Young-diagram inequalities for the SU(3) isosceles triangular tube

For each n ∈ ℤ, the sites aₙ, bₙ and cₙ have three states (colours), P swaps two sites, and

H = Σₙ [4 [P(aₙ, aₙ₊₁) + P(bₙ, bₙ₊₁) + P(cₙ, cₙ₊₁)] + 6 [P(aₙ, bₙ) + P(bₙ, cₙ)] + 3 P(aₙ, cₙ)].

Bound the ground-state energy per cell, e, in exact rationals.

Bounds and percentage ranges are rounded outwards (lower ends down, upper ends up). The gap and percentages come from the printed bounds.

Averaged over n, let x = ⟨P(aₙ, aₙ₊₁) + P(cₙ, cₙ₊₁)⟩/2, y = ⟨P(bₙ, bₙ₊₁)⟩, z = ⟨P(aₙ, bₙ) + P(bₙ, cₙ)⟩/2 and u = ⟨P(aₙ, cₙ)⟩, so that e = 8x + 4y + 12z + 3u. A block here is two groups of sites, with one coupling inside each and one between them. The sum P(A) of all swaps in a group equals Σ(column − row) over the boxes of its Young diagram, which has at most three rows and is written by row lengths. The swaps across are P(A; B) = P(A ∪ B) − P(A) − P(B), and α⊗β → γ gives the diagrams of A, B and A ∪ B. A block's lowest level, averaged over its images under the lattice's symmetries, is a linear inequality on the means, and a linear program combines these.

Single bonds give x ≥ −1, y ≥ −1, z ≥ −1 and u ≥ −1, so e ≥ −8 − 4 − 12 − 3 = −27. Such blocks of three gain nothing in x, y, z and u alone.

Blocks of up to four sites:
- P(a₁, b₂; b₁, a₂) is least for [11]⊗[2] → [211], at −2 + 1 − 1 = −2, tied with [2]⊗[11] → [211] and [2]⊗[2] → [22], so x + y + 2z ≥ −2 (the last optimum had −4).
- P(a₁, c₂; c₁, a₂) is least for [11]⊗[2] → [211], at −2 + 1 − 1 = −2, tied with [2]⊗[11] → [211] and [2]⊗[2] → [22], so x + u ≥ −1 (was −2).
- 2P(a₁, c₁; b₁) − P(a₁, c₁) is least for [11]⊗[1] → [111], at 2(−3 + 1) − (−1) = −3, tied with [2]⊗[1] → [21], so 4z − u ≥ −3.
Then e = 4(x + y + 2z) + 4(x + u) + (4z − u) ≥ −8 − 4 − 3 = −15. An optimal point is x = 0, y = 0, z = −1, u = −1. Such blocks of five or six gain nothing in x, y, z and u alone.

All two-group blocks of up to six among seven consecutive sites (ordered a₁, b₁, c₁, a₂, …), with 10 unknowns, stay at −15.

From above, take products of antisymmetrized blocks. A swap is −1 inside one, and between blocks its mean is the chance of equal colours. Periods of 1, 2, 3 and 4 cells were searched.
- Single sites, repeated every two cells: give colour 1 to a₁, c₂, colour 2 to b₁, a₂ and colour 3 to c₁, b₂. Then x = 0, y = 0, z = 0 and u = 0, so e ≤ 0.
- Pairs, repeated every two cells: antisymmetrize b₁c₁ in colours {1, 2} and b₂c₂ in colours {2, 3}; give colour 1 to a₂ and colour 3 to a₁. Then x = (2×0 + 2×1/4)/4 = 1/8, y = 1/4, z = (2×0 − 2×1)/4 = −1/2 and u = 0, so e ≤ −4.
- Up to three sites, repeated every cell: antisymmetrize a₁b₁c₁ in a singlet. Then x = 1/3, y = 1/3, z = −1 and u = −1, so e ≤ −11.

Numerically, weighted clusters of 9 sites certify e ≥ −13.183 (2 s for the best cluster tried), and a matrix-product state of bond dimension 32 certifies e ≤ −13.012 (9 s). The gap between the rational bounds −15 and −11 is 4.00, about 18% of the best upper bound's depth below the infinite-temperature energy of 9. By the numerical bounds, the rational lower bound's own error is 45 to 50% of that gap.

The matrix-product state has x = −0.0158, y = 0.1111, z = −0.9038 and u = −0.8280 (uncertified). Its excess over −15 is the sum of each inequality's slack times its multiplier:

inequality | slack | multiplier | product
x + y + 2z ≥ −2 | 0.2877 | 4 | 1.1508
x + u ≥ −1 | 0.1562 | 4 | 0.6248
4z − u ≥ −3 | 0.2128 | 1 | 0.2128

These products, from the rounded means, add up to 1.9884.

With coupling J on the u bonds, e = 8x + 4y + 12z + Ju. Other blocks then matter too:
- P(a₁, b₂, a₃; a₂) is least for [21]⊗[1] → [211], at −2 − 0 = −2, so 2x + z ≥ −2.
- P(a₁, b₂, c₂, a₃; a₂) is least for [22]⊗[1] → [221], at −2 − 0 = −2, tied with [31]⊗[1] → [311], so 2x + z + u ≥ −2.

J | optimal x, y, z, u | e ≥
0 to 3/2 | −5/8, 1/8, −3/4, 0 | −27/2
3/2 to 24 | 0, 0, −1, −1 | −12 − J